Weighted cluster bounds for the spinless t–V model on the diamond lattice at n = 1/2

Spinless fermions move on an infinite three-dimensional lattice with sites A and B in each cell. Each cell's bonds, with the far end's cell offset in brackets, are A–B, B–A(1,0,0), B–A(0,1,0), B–A(0,0,1). Each site has four bonds.

  H = Σ_bonds [−t T_ij + V q_i q_j],

with T_ij = c†_i c_j + h.c. and q_i = n_i − ½. Here t = 1 and V = 3. There are n = 1/2 fermions per site, or 1 per cell, and e is the ground-state energy per site. How well do clusters of 2 to 14 sites bound e from below?

Bounds are rounded outwards (lower ones down, upper ones up). Unless stated otherwise, gaps and percentages come from the printed numbers.

Single bonds. First write H as a sum of two-site operators h.
  4 per cell: h = −T_12 + 3 q_1 q_2. With N = 0 to 2 fermions the lowest levels are 0.75, −1.75 and 0.75.
The minima add, so e ≥ 4 × (−1.75)/2 = −3.5000.

Upper bounds come from trial states. Uncorrelated sites, filled at random, have energy 0. A Hartree–Fock state (densities that differ by up to 0.91 on equivalent sites) gives e ≤ −1.7121. Separate rods holding 19/24 of the bonds, in matrix-product states of bond dimension 20, give e ≤ −1.6536. A gap is the distance from a lower bound to −1.7121, relative to the energy 1.7121 gained over the uncorrelated sites.

Anderson's clusters. Averaging a ground state over the lattice's symmetries keeps its energy and gives equivalent terms equal means. All sites are equivalent. So if a cluster operator h has the same total coefficient, for each type of term, as one cell of H, then 2e = ⟨h⟩, which is at least the lowest level λ of h over all sectors of particle number. Particle–hole symmetry makes a chemical potential unnecessary. A cluster's means refer to the lowest state of h, or to a mixture if there are several. The table gives the lower bound on e when each total is shared equally, and when the shares are optimized. Sites are named by position, so B100 is site B of cell (1,0,0).
row | sites | shape | bonds | largest sector | equal weights | optimized | gap | seconds
(a) | A000 B000 A001 | path | 2 | 3 | −2.3508 | −2.3508 | 37% | <0.1
(b) | A000 B000 A001 A010 | star | 3 | 6 | −2.0276 | −2.0276 | 18% | <0.1
(c) | A000 B000 A001 A010 A100 | star | 4 | 10 | −1.8802 | −1.8802 | 9.8% | <0.1
(d) | B000 A001 B001 A010 B010 A011 | 6-ring | 6 | 20 | −2.2006 | −2.2006 | 29% | <0.1
(e) | A000 B000 A001 B001 A010 A100 | tree | 5 | 20 | −2.0224 | −1.8545 | 8.3% | <0.1
(f) | A001 B001 B010 A011 B100 A101 A110 | 6-ring, one dangling site | 7 | 35 | −2.0578 | −1.9700 | 15% | <0.1
(g) | A001 B001 A002 B010 A011 B011 A101 | tree | 6 | 35 | −1.9367 | −1.8291 | 6.8% | <0.1
(h) | B000 A001 B001 A010 B010 B100 A101 A110 | 8-ring | 8 | 70 | −2.0782 | −2.0782 | 21% | <0.1
(i) | A011 B011 A012 A021 B101 B110 A111 B111 | tree | 7 | 70 | −1.8735 | −1.7968 | 4.9% | <0.1
(j) | B000 A001 B001 A010 B010 A011 A100 B100 A101 | two 6-rings | 10 | 126 | −1.9916 | −1.9227 | 12% | 0.1
(k) | A011 B011 A012 B012 A021 B101 B110 A111 B111 | tree | 8 | 126 | −1.9591 | −1.7897 | 4.5% | 0.3
(l) | B000 A001 B001 A010 B010 A011 A100 B100 A101 A110 | four 6-rings | 12 | 252 | −1.9115 | −1.9115 | 12% | <0.1
(m) | A011 B011 A012 B020 A021 B021 B101 B110 A111 B111 | tree | 9 | 252 | −1.9086 | −1.7806 | 4.0% | 0.5
(n) | A001 B001 A002 B010 A011 B011 B100 A101 B101 A110 B110 A111 | four 6-rings, two dangling sites | 14 | 924 | −1.8928 | −1.8032 | 5.3% | 0.9
(o) | A011 B011 A012 B012 A021 B101 B110 A111 B111 A112 A121 A211 | 6-ring, six dangling sites | 12 | 924 | −1.8928 | −1.7623 | 2.9% | 0.8
(p) | B001 A002 B002 B010 A011 B011 A012 B100 A101 B101 A102 A110 B110 A111 | seven 6-rings | 18 | 3432 | −1.8940 | −1.8485 | 8.0% | 2
(q) | A000 B000 A001 B001 A002 A010 B010 A011 A020 A100 B100 A101 A110 A200 | four 6-rings, four dangling sites | 16 | 3432 | −1.8295 | −1.8118 | 5.8% | 2
With equal weights (d), (e), (f), (g), (h), (j), (k), (l), (m), (n), (o) and (p) each lose to some smaller cluster. Optimized, (g) with 7 sites beats every equal-weight row. At equal size, optimized (e) beats (d), (g) beats (f), (i) beats (h), (k) beats (j), (m) beats (l), (o) beats (n) and (q) beats (p) despite having fewer bonds.

Number the sites as listed, from 1. Row (e) has bonds 12 23 25 26 34. Its optimized weights round to
  h = −3.09(T_12 + T_25 + T_26)/3 − 0.57 T_23 − 0.34 T_34 + 5(q_1 q_2 + q_2 q_5 + q_2 q_6)/3 + 7.13 q_2 q_3 − 0.13 q_3 q_4.
With 0, 1, 2, … fermions the lowest levels are about 3.00, −3.709, −3.709, −3.30, −3.709, −3.709, 3.00. The proved minimum gives e ≥ −3.7090/2 = −1.8545.

Row (k) has bonds 12 23 25 28 34 68 78 89. In its certificate, h is the sum over rows of the coefficient times the average of the operators.
operators | equal share | mean at equal shares (uncertified) | optimized coefficient, rounded
T_ij, total −4:
  T_12, T_25 | 1/4 | 0.46 | −1.51
  T_23 | 1/8 | 0.22 | −0.65
  T_28 | 1/8 | 0.17 | −0.45
  T_34 | 1/8 | 0.85 | −0.12
  T_68, T_78, T_89 | 3/8 | 0.37 | −1.27
q_i q_j, total 12:
  q_1 q_2, q_2 q_5 | 1/4 | −0.20 | 2.36
  q_2 q_3 | 1/8 | −0.11 | 2.28
  q_2 q_8 | 1/8 | −0.14 | 7.4
  q_3 q_4 | 1/8 | −0.24 | −0.04
  q_6 q_8, q_7 q_8, q_8 q_9 | 3/8 | −0.20 | 0
The levels are about 3.00, −3.38, −3.578, −3.580, −3.580, −3.580, −3.580, −3.578, −3.38, 3.00. The proved minimum gives e ≥ −3.5796/2 = −1.7898. A separate certificate, not shown, has less rounded coefficients, and its own minimum over all particle numbers gives −1.7897. Equal weights let ⟨T_34⟩ exceed ⟨T_28⟩ by 0.68, and the optimum brings both to about 0.30.

Reweighting (k) gains 0.1694, or 69% of its gap at equal weights. By the unrounded bounds of separate runs, reweighting only q_i q_j gives 81% of that gain and only T_ij gives 56%.

The gap 0.0776 of (k) splits among the terms of H by the difference of their uncertified means:
term | coefficient per site | mean in the bound | in the best trial state | part of the gap
T_ij | −2 | 0.2984 | 0.2036 | 0.190
q_i q_j | 6 | −0.1988 | −0.2175 | −0.112

Result: −1.7623 ≤ e ≤ −1.7121, a gap of 2.9%. The lower bound comes from row (o), by a separate certificate that is not shown.